Spin conditions in density-matrix bounds: NiCl, (7e, 5o)

The bond length is set to 2.05 Å. H is the Coulomb Hamiltonian of 7 electrons in the 5 natural orbitals of a CASSCF/cc-pVDZ solution, averaged equally over ²B₂ and ⁴B₂, with 19 inner orbitals (11 a₁, 4 b₁, 4 b₂) kept full. This finite model is defined by its integrals in double precision, and its lower bounds say nothing about the continuum.

Orbitals (C2v labels; main atomic weights):
1 (b₁): Ni 3dπ
2 (a₂): Ni 3dδ
3 (a₁): on Ni; Ni 3d 71%, Ni 4s 25%
4 (b₂): Ni 3dπ
5 (a₁): on Ni; Ni 4s 56%, Ni 3d 27%, non-valence 11%

The determinant Φ with occupations |22210⟩ and unpaired spins up lies at −1966.2927 hartree. E is H's lowest doublet eigenvalue, in millihartree (mEh) from there, and −E will be called the correlation energy. How much does each way of imposing the spin tighten the lower bound, and can the bounds order the doublet and the quartet of this H?

Energy bounds are rounded outwards (lower ones down, upper ones up). The gaps and percentages that follow come from the printed numbers, and are rounded up where marked ≤.

⟨H⟩ is linear in the one- and two-electron density matrices (the moments), so its minimum under conditions that every state obeys is a lower bound, here certified in interval arithmetic. The minimizing moments are called the optimum. With annihilators a, occupations n = a†a and their total N, ⟨B†B⟩ ≥ 0 for any linear combination B of monomials aa (D), a†a† (Q) or a†a (G). For aaa (T1) or a†aa (T2), the three-electron terms cancel in ⟨B†B + BB†⟩ ≥ 0. T2′ is ⟨B†B + CC†⟩ ≥ 0, where C is of type a†aa and B adds single annihilators to it.

Full CI (10 ²B₂ functions) gives a state Ψ with the leading weights |22210⟩ 0.377, |22111⟩ 0.326, |22012⟩ 0.213, |11221⟩ 0.065, |11122⟩ 0.019 and occupations 1.916, 1.916, 1.229, 1.084, 0.855. With such a weight, Φ may lie well above the Hartree–Fock determinant, which would make relative gaps look smaller. Ψ proves E ≤ −114.220 and is numerically exact, so a lower bound's gap to that is its own slack. The lowest quartet (⁴B₂, led by |22111⟩ 0.910, |11221⟩ 0.068) is at most −130.298.

With only ⟨X(N − 7)⟩ = 0, for X = 1 or a†a, every spin is admitted, so the quartet caps the bound at −130.298. ⟨X(S_z − 1/2)⟩ = 0 admits every S ≥ 1/2, so the quartet caps that bound at −130.298. ⟨S²⟩ = 3/4 can also be put on spin-averaged moments. One can also fix ⟨S²⟩ together with any S_z of the doublet. In the top component, S_z = 1/2, which is Ψ's and has 4 ↑ and 3 ↓ electrons, ⟨S₋S₊⟩ = 3/4 − 1/2×3/2 = 0, so ⟨XS₊⟩ = 0 as well.

Lower bounds on E, with gaps over the correlation energy:
imposed | moments | DQG | DQG+T1 | DQG+T1+T2′ | seconds | ⟨S²⟩ at DQG
no spin | 64 | −130.30 (14%) | −130.30 (14%) | −130.30 (14%) | 0.04/0.06/0.1 | 3.75
S², averaged | 64 | −115.046 (0.72%) | −114.912 (0.61%) | −114.230 (0.0088%) | 0.05/0.07/0.2 | 0.75
S_z = 1/2 alone | 141 | −130.30 (14%) | −130.30 (14%) | −130.30 (14%) | 0.07/0.1/0.3 | 3.75
S², S_z = 1/2, S₊ | 141 | −114.221 (≤ 0.00088%) | −114.221 (≤ 0.00088%) | −114.221 (≤ 0.00088%) | 0.09/0.1/0.3 | 0.75

The top component closes 99.9% of the averaged DQG gap. In a true doublet, the projection theorem gives that component's n↑, n↓ = n/2 ± 2/3 ⟨s·S⟩ for an orbital with occupation n and spin s. At the DQG optima (uncertified):
orbital | n↑, n↓ in Ψ | top component | averaged n | averaged ⟨s·S⟩ | implied n↑, n↓
1 | 0.987, 0.929 | 0.987, 0.929 | 1.901 | 0.096 | 1.015, 0.887
2 | 0.985, 0.931 | 0.985, 0.931 | 1.907 | 0.030 | 0.974, 0.934
3 | 0.771, 0.458 | 0.771, 0.458 | 1.278 | 0.073 | 0.688, 0.590
4 | 0.861, 0.223 | 0.861, 0.223 | 1.087 | 0.633 | 0.966, 0.122
5 | 0.396, 0.459 | 0.396, 0.459 | 0.827 | −0.083 | 0.358, 0.469
No doublet has n₁↑ = 1.015.

With S_z = 1/2 alone, the DQG optimum breaks ⟨XS₊⟩ = 0 for X = a†₅↓a₅↑.
term of XS₊ | Ψ | that optimum
a†₁↑a†₅↓a₅↑a₁↓ | −0.021 | 0.023
a†₂↑a†₅↓a₅↑a₂↓ | −0.023 | 0.023
a†₃↑a†₅↓a₅↑a₃↓ | −0.024 | 0.303
a†₄↑a†₅↓a₅↑a₄↓ | −0.160 | 0.303
n₅↓ − n₅↑n₅↓ | 0.227 | 0.326
sum | −0.001 (0 before rounding) | 0.978

With averaged moments, the DQG optimum violates T1, for example on orbitals 3 [on Ni], 4 [Ni 3dπ] and 5 [on Ni]. Take B₁ = a₅↓a₅↑a₄↑, B₂ = a₅↓a₄↑a₃↑ and B₃ = a₅↑a₄↓a₃↑ (braces are anticommutators).
rounded mean of | averaged Ψ | DQG
{B₁†, B₁} = n₄↑n₅↑n₅↓ + (1−n₄↑)(1−n₅↑)(1−n₅↓) = 1 − n₄↑ − n₅↑ − n₅↓ + n₄↑n₅↑ + n₄↑n₅↓ + n₅↑n₅↓ | 0.314 | 0.394
{B₂†, B₂} = n₃↑n₄↑n₅↓ + (1−n₃↑)(1−n₄↑)(1−n₅↓) | 0.226 | 0.183
{B₃†, B₃} = n₃↑n₄↓n₅↑ + (1−n₃↑)(1−n₄↓)(1−n₅↑) | 0.181 | 0.073
{B₁†, B₂} = −[n₄↑n₅↓ − (1−n₄↑)(1−n₅↓)]a†₅↑a₃↑ = (1 − n₄↑ − n₅↓)a†₅↑a₃↑ | −0.248 | −0.259
{B₁†, B₃} = −[n₅↑ + (1−n₅↑)]a†₄↑a†₅↓a₄↓a₃↑ = −a†₄↑a†₅↓a₄↓a₃↑ | 0.201 | 0.155
{B₂†, B₃} = [n₃↑ + (1−n₃↑)]a†₄↑a†₅↓a₅↑a₄↓ = a†₄↑a†₅↓a₅↑a₄↓ | −0.160 | −0.077
For B = B₁ + B₂ − B₃, the last column gives ⟨B†B + BB†⟩ = 0.394 + 0.183 + 0.073 − 2×0.259 − 2×0.155 + 2×0.077 = −0.024, against 0.143 in the averaged Ψ.

With averaged moments, the DQG optimum violates T2, for example on orbitals 3 [on Ni], 4 [Ni 3dπ] and 5 [on Ni]. Take B₁ = a†₄↓a₅↓a₅↑ and B₂ = a†₄↑a₅↑a₃↑.
rounded mean of | averaged Ψ | DQG
{B₁†, B₁} = (1−n₄↓)n₅↑n₅↓ + n₄↓(1−n₅↑)(1−n₅↓) = n₄↓ − n₄↓n₅↑ − n₄↓n₅↓ + n₅↑n₅↓ | 0.295 | 0.350
{B₂†, B₂} = n₃↑(1−n₄↑)n₅↑ + (1−n₃↑)n₄↑(1−n₅↑) | 0.139 | 0.028
{B₁†, B₂} = −[n₅↑ + (1−n₅↑)]a†₄↑a†₅↓a₄↓a₃↑ = −a†₄↑a†₅↓a₄↓a₃↑ | 0.201 | 0.155
In the last column the cross term's size exceeds the Cauchy–Schwarz limit √(0.350×0.028) = 0.099. For B = B₁ − 2B₂, ⟨B†B + BB†⟩ = 0.350 + 4×0.028 − 4×0.155 = −0.158, against 0.047 in the averaged Ψ.

The quartet is bounded with averaged moments and ⟨S²⟩ = 15/4. With the top component's bounds and the two trial energies, that encloses its height above the doublet.
conditions | quartet ≥ | at least | at most
DQG | −130.299 | −130.299 − (−114.220) = −16.079 | −130.298 − (−114.221) = −16.077
DQG+T1 | −130.299 | −130.299 − (−114.220) = −16.079 | −130.298 − (−114.221) = −16.077
DQG+T1+T2′ | −130.299 | −130.299 − (−114.220) = −16.079 | −130.298 − (−114.221) = −16.077
DQG proves that the quartet is the lower of the two in these orbitals, and the last rung pins the splitting to a width of 0.002, or 0.012% of the trial energies' difference.